Li₃H⁹⁺ as a chain with a short middle bond: a lower bound from the local energy of a combination of Slater functions

An electron moves around these fixed nuclei, with positions (x, y, z) in bohr:
  1: charge 1 at (0, 0, −1.66)
  2: charge 3 at (0, 0, −0.75)
  3: charge 3 at (0, 0, −0.05)
  4: charge 3 at (0, 0, 0.86)
E is the ground-state energy. In atomic units, without the constant repulsion between the nuclei, H = −∇²/2 + V, where V is the sum over the nuclei of −(charge)/(distance from the nucleus). Write Δ for ∇².
A variational calculation with many Gaussians gives E ≈ −13.150 (computed). The task is to prove a lower bound without a basis set.

Terms that are alike share a coefficient, and are written as sums:
  Σ is over all the nuclei
  Σ_A is over nucleus 1
  Σ_B is over nucleus 2
  Σ_C is over nucleus 3
  Σ_K is over the pair (2, 3), 0.70 apart
  Σ_L is over the pair (1, 2), 0.91 apart
  Σ_M is over the pair (3, 4), 0.91 apart
Inside a sum, a is the electron's distance from the first nucleus and b from the second. So |∇a| = 1 and Δa = 2/a, and c = ∇a·∇b is the cosine of the angle between the directions to the two nuclei. Also r² = x² + y² + z².

For a positive function P, which may have cusps but no kink across a surface, the local energy of φ = P is
  W = Hφ/φ = V − ΔP/(2P).
For any state ψ, integration by parts gives ⟨ψ|H − W|ψ⟩ = ∫|∇ψ − ψ∇φ/φ|²/2 ≥ 0, so E ≥ inf W (Barta's inequality). If P is a linear combination of fixed functions, W ≥ a given bound is one linear constraint on the coefficients for each point, so the best bound comes from linear programs, and needs no integrals. Only a few constraints are active. Adding a multiple of f to P changes W at the rate ((V − W)f − Δf/2)/P. The sum of these rates, weighted by the active constraints' Lagrange multipliers, is the rate at which the best bound starts to change, so it gives the coefficient's sign. The exception is an f that outgrows P far away, as a negative coefficient would then make P negative. Limits are for ε → 0⁺. Where W diverges, the constraint is that its leading coefficient is not negative, and the rates are those of that coefficient. The rates use the printed coefficients. Multipliers and optimized values are only computed. The multipliers add up to 1, apart from those where W diverges, and negligible ones are left out. “Proved” means that P > 0 and W ≥ the bound were verified for all configurations by interval arithmetic on boxes, with 1/r as a coordinate far away, and with each pole bounded through its coefficient. Proved bounds are rounded down, and the gaps and their percentages come from the bounds and E as printed.

Far away, W tends to −k²/2 if P falls off as exp(−kr), so the bound can only approach E if k ≤ √(−2E) ≈ 5.13. Start with equal orbitals on all the nuclei, P = Σ(exp(−4.4a)). At a nucleus, W has a pole with coefficient 4.4/P minus the charge. For one nucleus of each kind:
  nucleus 1: P ≈ 1.019, coefficient 3.318
  nucleus 2: P ≈ 1.065, coefficient 1.131
  nucleus 3: P ≈ 1.065, coefficient 1.131
  nucleus 4: P ≈ 1.019, coefficient 1.318
No pole is negative, and E ≥ −17.6 is proved, which leaves a gap of 4.5 to the computed E. W is lowest at (0, 0, −0.39), 0.34 from nucleus 3, which is constraint (1).

Each new term comes from a scan of simple ones, with exponents and constants sized from the variational calculation. Every candidate in turn is added, with all the coefficients roughly optimized, and is set aside if that fails or makes them very large. One of the rest is picked by how close its bound comes to the computed E, with a penalty for a long formula. The other candidates shown are sampled afterwards, favouring those that gain, but leaving out any that beat it or nearly tie. Pairs of the candidates shown are tried too, though some may be skipped. A pair is kept only if it looks clearly better than those tried that include the term picked and have no tiny coefficient. The search also tries dropping a term that it added earlier. These tries are reported only when they are adopted.

Round 1. About 120 candidates are tried for a term βf, including these:
  f = Σ_L((a + b) exp(−2.2a − 2.2b)), Δf = Σ_L((2/a − 4.4(a + b)/a + 2/b − 4.4(a + b)/b − 8.8(1 + c) + 9.68(1 + c)(a + b)) exp(−2.2a − 2.2b)). It outgrows P far away, so β ≥ 0.
  f = Σ_K(exp(−2.2a − 4.4b)), Δf = Σ_K((−4.4/a − 8.8/b + 4.84(5 + 4c)) exp(−2.2a − 4.4b)).
  f = z² exp(−4.4√(0.2 + r²))/(0.2 + r²), Δf = (2/(0.2 + r²) − 30.8z²/((0.2 + r²)√(0.2 + r²)) − 14z²/(0.2 + r²)² + 19.36r²z²/(0.2 + r²)² + 22r²z²/((0.2 + r²)²√(0.2 + r²)) + 8r²z²/(0.2 + r²)³) exp(−4.4√(0.2 + r²)).
  f = Σ_L(a exp(−4.4b)), Δf = Σ_L((2/a − 8.8a/b + 19.36a − 8.8c) exp(−4.4b)). It outgrows P far away, so β ≥ 0.
With all the coefficients optimized again:
  f | rate at (1) | best β | bound
  Σ_L((a + b) exp(−2.2a − 2.2b)) | −0.14 | no gain (meaning under about 1% of what is left to gain)
  Σ_K(exp(−2.2a − 4.4b)) | 3.2 | 0.35 | −16.6
  z² exp(−4.4√(0.2 + r²))/(0.2 + r²) | 1.4 | 1.4 | −16.0
  Σ_L(a exp(−4.4b)) | 1.6 | 0.63 | −17.2
Keep z² exp(−4.4√(0.2 + r²))/(0.2 + r²), so that P = Σ(exp(−4.4a)) + βz² exp(−4.4√(0.2 + r²))/(0.2 + r²).
With β = 1.4, E ≥ −16 is proved, which leaves a gap of 2.9.
At the optimum, the active constraints are:
  (1) (0.43, 0, 0.01), 0.43 from nucleus 3: multiplier 0.51
  (2) (0, 0, −0.44), 0.31 from nucleus 2: multiplier 0.49

Round 2. About 120 candidates are tried for a term γf, including these:
  f = Σ_L((a − b) exp(−4.4a)), Δf = Σ_L((2/a − 2/b − 17.6 + 8.8b/a + 19.36a − 19.36b + 8.8c) exp(−4.4a)).
  f = Σ_L(exp(−3.52a − 0.88b)), Δf = Σ_L((−7.04/a − 1.76/b + 0.7744(17 + 8c)) exp(−3.52a − 0.88b)).
  f = Σ_K(exp(−2.2a − 2.2b)), Δf = Σ_K((−4.4/a − 4.4/b + 9.68(1 + c)) exp(−2.2a − 2.2b)).
  f = Σ_C(exp(−6a)), Δf = Σ_C((36 − 12/a) exp(−6a)).
  f = Σ_K(exp(−2.2a − 4.4b)).
  f = Σ_K(exp(−0.88a − 3.52b)), Δf = Σ_K((−1.76/a − 7.04/b + 0.7744(17 + 8c)) exp(−0.88a − 3.52b)).
With all the coefficients optimized again:
  f | rates at (1), (2) | weighted sum | best γ | bound
  Σ_L((a − b) exp(−4.4a)) | −0.010, −0.069 | −0.039 | no gain
  Σ_L(exp(−3.52a − 0.88b)) | −0.027, −0.18 | −0.10 | −0.64 | −15.89
  Σ_K(exp(−2.2a − 2.2b)) | 0.51, 3.6 | 2.0 | 0.46 | −15.18
  Σ_C(exp(−6a)) | −0.92, −1.4 | −1.2 | −0.40 | −15.45
  Σ_K(exp(−2.2a − 4.4b)) | −0.40, 2.1 | 0.83 | 0.73 | −15.54
  Σ_K(exp(−0.88a − 3.52b)) | 1.4, 1.5 | 1.4 | 1.7 | −15.00
Keep Σ_K(exp(−0.88a − 3.52b)), so that P = Σ(exp(−4.4a)) + βz² exp(−4.4√(0.2 + r²))/(0.2 + r²) + γ Σ_K(exp(−0.88a − 3.52b)).
With γ = 2 and β = 2, E ≥ −15.03 is proved, which leaves a gap of 1.9.
At the optimum, the active constraints are:
  (1) (0, 0, −0.54), 0.21 from nucleus 2: multiplier 0.73
  (2) (0.43, 0, 0.09), 0.45 from nucleus 3: multiplier 0.27

Round 3. So far k = 4.4. Try other values in P = Σ(exp(−ka)) + βz² exp(−k√(0.2 + r²))/(0.2 + r²) + γ Σ_K(exp(−0.2ka − 0.8kb)), optimizing the coefficients for each:
  k = 3.6: −15.41
  k = 4.1: −15.05
  k = 4.4: −15.00
  k = 4.8: −15.74
  k = 5.1: −16.62
So k stays at 4.4.

Round 4. About 120 candidates are tried for a term δf, including these:
  f = Σ_M(exp(−2.2a − 4.4b)), Δf = Σ_M((−4.4/a − 8.8/b + 4.84(5 + 4c)) exp(−2.2a − 4.4b)).
  f = z² exp(−4.4√(0.5 + r²))/(0.5 + r²), Δf = (2/(0.5 + r²) − 30.8z²/((0.5 + r²)√(0.5 + r²)) − 14z²/(0.5 + r²)² + 19.36r²z²/(0.5 + r²)² + 22r²z²/((0.5 + r²)²√(0.5 + r²)) + 8r²z²/(0.5 + r²)³) exp(−4.4√(0.5 + r²)).
  f = Σ_K(exp(−4.4a − 2.2b)), Δf = Σ_K((−8.8/a − 4.4/b + 4.84(5 + 4c)) exp(−4.4a − 2.2b)).
  f = Σ_M((a − b) exp(−4.4a)), Δf = Σ_M((2/a − 2/b − 17.6 + 8.8b/a + 19.36a − 19.36b + 8.8c) exp(−4.4a)).
  f = Σ_L(a exp(−4.4b)). It outgrows P far away, so δ ≥ 0.
  f = Σ_A(exp(−4.4a)), Δf = Σ_A((19.36 − 8.8/a) exp(−4.4a)).
  f = Σ_M(ab exp(−3a − 3b)), Δf = Σ_M((2a/b + 2b/a − 6a(2 + c) − 6b(2 + c) + 2c + 18ab(1 + c)) exp(−3a − 3b)).
With all the coefficients optimized again:
  f | rates at (1), (2) | weighted sum | best δ | bound
  Σ_M(exp(−2.2a − 4.4b)) | −0.019, −0.062 | −0.031 | no gain
  z² exp(−4.4√(0.5 + r²))/(0.5 + r²) | 0.036, −0.086 | 0.0031 | no gain
  Σ_K(exp(−4.4a − 2.2b)) | 2.3, −0.13 | 1.6 | 0.17 | −14.87
  Σ_M((a − b) exp(−4.4a)) | 0.93, 0.74 | 0.88 | 0.80 | −14.32
  Σ_L(a exp(−4.4b)) | 3.0, −0.14 | 2.2 | 0.10 | −14.86
  Σ_A(exp(−4.4a)) | −0.12, −0.0061 | −0.089 | −0.98 | −14.91
  Σ_M(ab exp(−3a − 3b)) | −0.021, 0.12 | 0.017 | 3.4 | −14.98
Keep Σ_M((a − b) exp(−4.4a)), so that P = Σ(exp(−4.4a)) + βz² exp(−4.4√(0.2 + r²))/(0.2 + r²) + γ Σ_K(exp(−0.88a − 3.52b)) + δ Σ_M((a − b) exp(−4.4a)).
With δ = 0.8, γ = 2.3 and β = 1.8, E ≥ −14.34 is proved, which leaves a gap of 1.2.
At the optimum, the active constraints are:
  (1) (0.2, 0, −0.57), 0.27 from nucleus 2: multiplier 0.76
  (2) (0.45, 0, 0.01), 0.45 from nucleus 3: multiplier 0.24
  (3) (ε, 0, −0.05), on nucleus 3: the coefficient of 1/ε in W, multiplier 0.47

Round 5. About 120 candidates are tried for a term ηf, including these:
  f = Σ_M(exp(−0.88a − 3.52b)), Δf = Σ_M((−1.76/a − 7.04/b + 0.7744(17 + 8c)) exp(−0.88a − 3.52b)).
  f = Σ_K(exp(−2.2a − 2.2b)).
  f = Σ_B(a exp(−6a)), Δf = Σ_B((2/a − 24 + 36a) exp(−6a)).
  f = Σ_K(a exp(−4.4b)), Δf = Σ_K((2/a − 8.8a/b + 19.36a − 8.8c) exp(−4.4b)). It outgrows P far away, so η ≥ 0.
  f = Σ_M((b² − a²) exp(−6b)), Δf = Σ_M((12a²/b − 36b − 36a² + 24ac + 36b²) exp(−6b)).
  f = Σ_L((a − b) exp(−4.4a)).
  f = Σ_M(exp(−2.2a − 2.2b)), Δf = Σ_M((−4.4/a − 4.4/b + 9.68(1 + c)) exp(−2.2a − 2.2b)).
With all the coefficients optimized again:
  f | rates at (1), (2), (3) | weighted sum | best η | bound
  Σ_M(exp(−0.88a − 3.52b)) | −0.065, −0.098, −0.055 | −0.099 | −0.26 | −14.30
  Σ_K(exp(−2.2a − 2.2b)) | 0.98, 0.021, −0.11 | 0.70 | 0.42 | −14.09
  Σ_B(a exp(−6a)) | 0.64, −0.068, −0.020 | 0.46 | 0.69 | −14.05
  Σ_K(a exp(−4.4b)) | −0.97, 0.89, 0.61 | −0.24 | no gain
  Σ_M((b² − a²) exp(−6b)) | −0.0063, 0.016, −0.0067 | −0.0041 | no gain
  Σ_L((a − b) exp(−4.4a)) | −0.065, −0.0072, −0.0015 | −0.052 | no gain
  Σ_M(exp(−2.2a − 2.2b)) | −0.18, 0.17, −0.069 | −0.13 | −0.27 | −14.29
Keep Σ_B(a exp(−6a)), so that P = Σ(exp(−4.4a)) + βz² exp(−4.4√(0.2 + r²))/(0.2 + r²) + γ Σ_K(exp(−0.88a − 3.52b)) + δ Σ_M((a − b) exp(−4.4a)) + η Σ_B(a exp(−6a)).
With η = 0.7, δ = 0.8, γ = 2.3 and β = 1.1, E ≥ −14.07 is proved, which leaves a gap of 0.92.
At the optimum, the active constraints are:
  (1) (0.49, 0, 0.02), 0.49 from nucleus 3: multiplier 0.56
  (2) (0, 0, 0.53), 0.33 from nucleus 4: multiplier 0.33
  (3) (0.23, 0, −0.54), 0.31 from nucleus 2: multiplier 0.11
  (4) (ε, 0, −0.05), on nucleus 3: the coefficient of 1/ε in W, multiplier 0.66

Round 6. About 120 candidates are tried for a term ζf, including these:
  f = Σ_C(exp(−15a)), Δf = Σ_C((225 − 30/a) exp(−15a)).
  f = Σ_L((a + b) exp(−2.2a − 2.2b)). It outgrows P far away, so ζ ≥ 0.
  f = Σ_K(ab exp(−2.2a − 2.2b)), Δf = Σ_K((2a/b + 2b/a − 4.4a(2 + c) − 4.4b(2 + c) + 2c + 9.68ab(1 + c)) exp(−2.2a − 2.2b)). It outgrows P far away, so ζ ≥ 0.
  f = Σ_C(a exp(−6a)), Δf = Σ_C((2/a − 24 + 36a) exp(−6a)).
  f = Σ_L(exp(−2.2a − 2.2b)/(a + b)), Δf = Σ_L((−4.4/(a(a + b)) − 4.4/(b(a + b)) + 9.68(1 + c)/(a + b) − 2/(a(a + b)²) − 2/(b(a + b)²) + 8.8(1 + c)/(a + b)² + 4(1 + c)/(a + b)³) exp(−2.2a − 2.2b)).
  f = exp(−4.4√(0.5 + r²)), Δf = (19.36r²/(0.5 + r²) + 4.4r²/((0.5 + r²)√(0.5 + r²)) − 13.2/√(0.5 + r²)) exp(−4.4√(0.5 + r²)).
With all the coefficients optimized again:
  f | rates at (1), (2), (3), (4) | weighted sum | best ζ | bound
  Σ_C(exp(−15a)) | −0.17, −0.033, −0.044, 7.6 | 4.9 | 0.10 | −13.88
  Σ_L((a + b) exp(−2.2a − 2.2b)) | −0.057, −0.029, −0.12, −0.027 | −0.073 | no gain
  Σ_K(ab exp(−2.2a − 2.2b)) | 0.32, −0.030, −0.022, −0.094 | 0.10 | 0.26 | −14.04
  Σ_C(a exp(−6a)) | 0.29, −0.13, −0.12, −0.63 | −0.31 | −1.3 | −13.83
  Σ_L(exp(−2.2a − 2.2b)/(a + b)) | −0.030, −0.0038, −0.38, −0.0051 | −0.063 | no gain
  exp(−4.4√(0.5 + r²)) | 0.38, 0.0030, −0.054, −0.084 | 0.15 | 0.34 | −14.01
Keep Σ_C(a exp(−6a)), so that P = Σ(exp(−4.4a)) + βz² exp(−4.4√(0.2 + r²))/(0.2 + r²) + γ Σ_K(exp(−0.88a − 3.52b)) + δ Σ_M((a − b) exp(−4.4a)) + η Σ_B(a exp(−6a)) + ζ Σ_C(a exp(−6a)).
With ζ = −1.3, η = 0.7, δ = 1.54, γ = 3.88 and β = 0.82, E ≥ −13.86 is proved, which leaves a gap of 0.71.

In all, P = Σ(exp(−4.4a)) + 0.82z² exp(−4.4√(0.2 + r²))/(0.2 + r²) + 3.88 Σ_K(exp(−0.88a − 3.52b)) + 1.54 Σ_M((a − b) exp(−4.4a)) + 0.7 Σ_B(a exp(−6a)) − 1.3 Σ_C(a exp(−6a))
gives E ≥ −13.86. The gap is 5.4% of the binding energy, −E.